Extended Bose–Hubbard model on the honeycomb lattice at filling 1/2

Each site of the infinite honeycomb lattice holds any number of bosons, n = b†b. A site has 3 neighbours.
H = −Σ_⟨ij⟩ K_ij + 2 Σ_⟨ij⟩ n_i n_j + Σ u_i, with K_ij = b_i†b_j + h.c. and u = 6n(n − 1).
Bound e, the lowest energy per site at mean density ⟨n⟩ = 1/2.

Bounds and percentage ranges are rounded outwards (lower ends down, upper ends up). Gaps and other percentages come from the printed numbers.

Anderson's bound writes H as a sum of overlapping cluster Hamiltonians h, each at least its lowest level. Single bonds need no chemical potential here. Each h conserves N = Σ n, so small N can be diagonalized (levels at or near the minimum are rounded down, to certified floors). For the tail of large N, h is bounded by a sum of one-site floors, since ±K_ij ≤ n_i + n_j, and n_i n_j ≥ 0.
A bond has h = −K₁₂ + 2n₁n₂ + (1/3)(u₁ + u₂). On |1, 1⟩, |2, 0⟩ (symmetrized) it is [2, −2; −2, 4]. For N = 0…2 the lowest levels are 0, −1.0001, 0.764. For whole n the floor is 2n² − 3n ≥ 3n − 4 on each end, so h ≥ 3N − 8, which is at least 1 from N = 3 on. So e ≥ 3/2 × (−1.0001) ≥ −1.501.

For the star of bonds around a site, let h be 0.63u − 0.87n at the centre, plus the mean of 0.37u − 0.82n − 1.5K + 3n n_centre over its 3 neighbours. For N = 0…7 the lowest levels are 0, −1.488, −1.5476, −1.431, −0.689, 0.597, 2.151, 4.454. For whole n the floor is 3.78n² − 6.15n ≥ 2n − 4.37 on the centre and 0.74n² − (227/150)n ≥ 2n − 61/15 on each of 3 tips, so h ≥ 2N − 16.57, which is at least −0.57 from N = 8 on. The stars add up to H with u replaced by u − 1.69n, so e ≥ 0.845 − 1.5476 ≥ −0.703.

Trial states bound e from above. The best Gutzwiller product of one-site states that was found has probabilities P(0), P(1), … ≈ 0.515, 0.471, 0.014, <0.001, … with |⟨b⟩| = 0.61. From its unrounded amplitudes, on-site energy 0.1783, neighbours' interaction 0.75 and hopping −1.1211 give e ≤ −0.192. Products of clusters of 2 sites, holding 1/3 of the bonds, give −0.288. Those of 4 sites, holding 1/2 of the bonds, give −0.336.

In the table, a cluster's bonds first have equal weights within a class, each with its share of its ends. Then each u, n, K_ij and n_i n_j gets its own weight. The chemical potential is optimized for every entry. Sectors up to the listed N are certified one by one, on symmetric states, which hold the lowest level by Perron–Frobenius. A double star is a bond and every bond that touches it. A ball of radius 2 has the sites within two steps of one, and their bonds. An asterisk means that the tail's floor is reached, so a higher N could do better. Gaps from the reweighted bounds to −0.336 are relative to T = 1.10, the size of the hopping energy in the cluster product.
clusters | sites | N ≤ | states in the largest sector | e ≥ (equal) | e ≥ (reweighted) | gap | seconds
bonds | 2 | 24 | 13 | −1.501 | −1.501 | 106% | 0.1
stars | 4 | 8 | 41 | −0.712 | −0.703 | 33% | 0.2
double stars | 6 | 11 | 756 | −0.684 | −0.637* | 27% | 0.8
hexagons | 6 | 9 | 185 | −0.766 | −0.766 | 39% | 0.1
balls of radius 2 | 10 | 17 | 116356 | −0.628 | −0.570* | 21% | 79

For the balls of radius 2, leaving the weights of n, of u or of the bonds unoptimized gives −0.570, −0.588 or −0.624. With all weights free, also making equivalent sites agree on every P(n) up to n = 4 gives −0.564. Thus −0.564 ≤ e ≤ −0.336, and the Gutzwiller bound is too high by 13% to 34% of T.

With the hopping scaled by s, using reweighted double stars:
s | e ≥ | Gutzwiller e ≤ | its largest |⟨b⟩|
1/4 | −0.031 | 0.001 | 0
1/2 | −0.151 | 0.001 | 0
3/4 | −0.366 | 0.001 | 0
5/4 | −0.938 | −0.481 | 0.63
3/2 | −1.256 | −0.785 | 0.64
2 | −1.925 | −1.424 | 0.66
As e is concave in s, the true hopping energy at s = 1 is at least (−1.925 + 0.336)/1 = −1.589 and at most (−0.336 + 0.031)/0.75 < −0.406.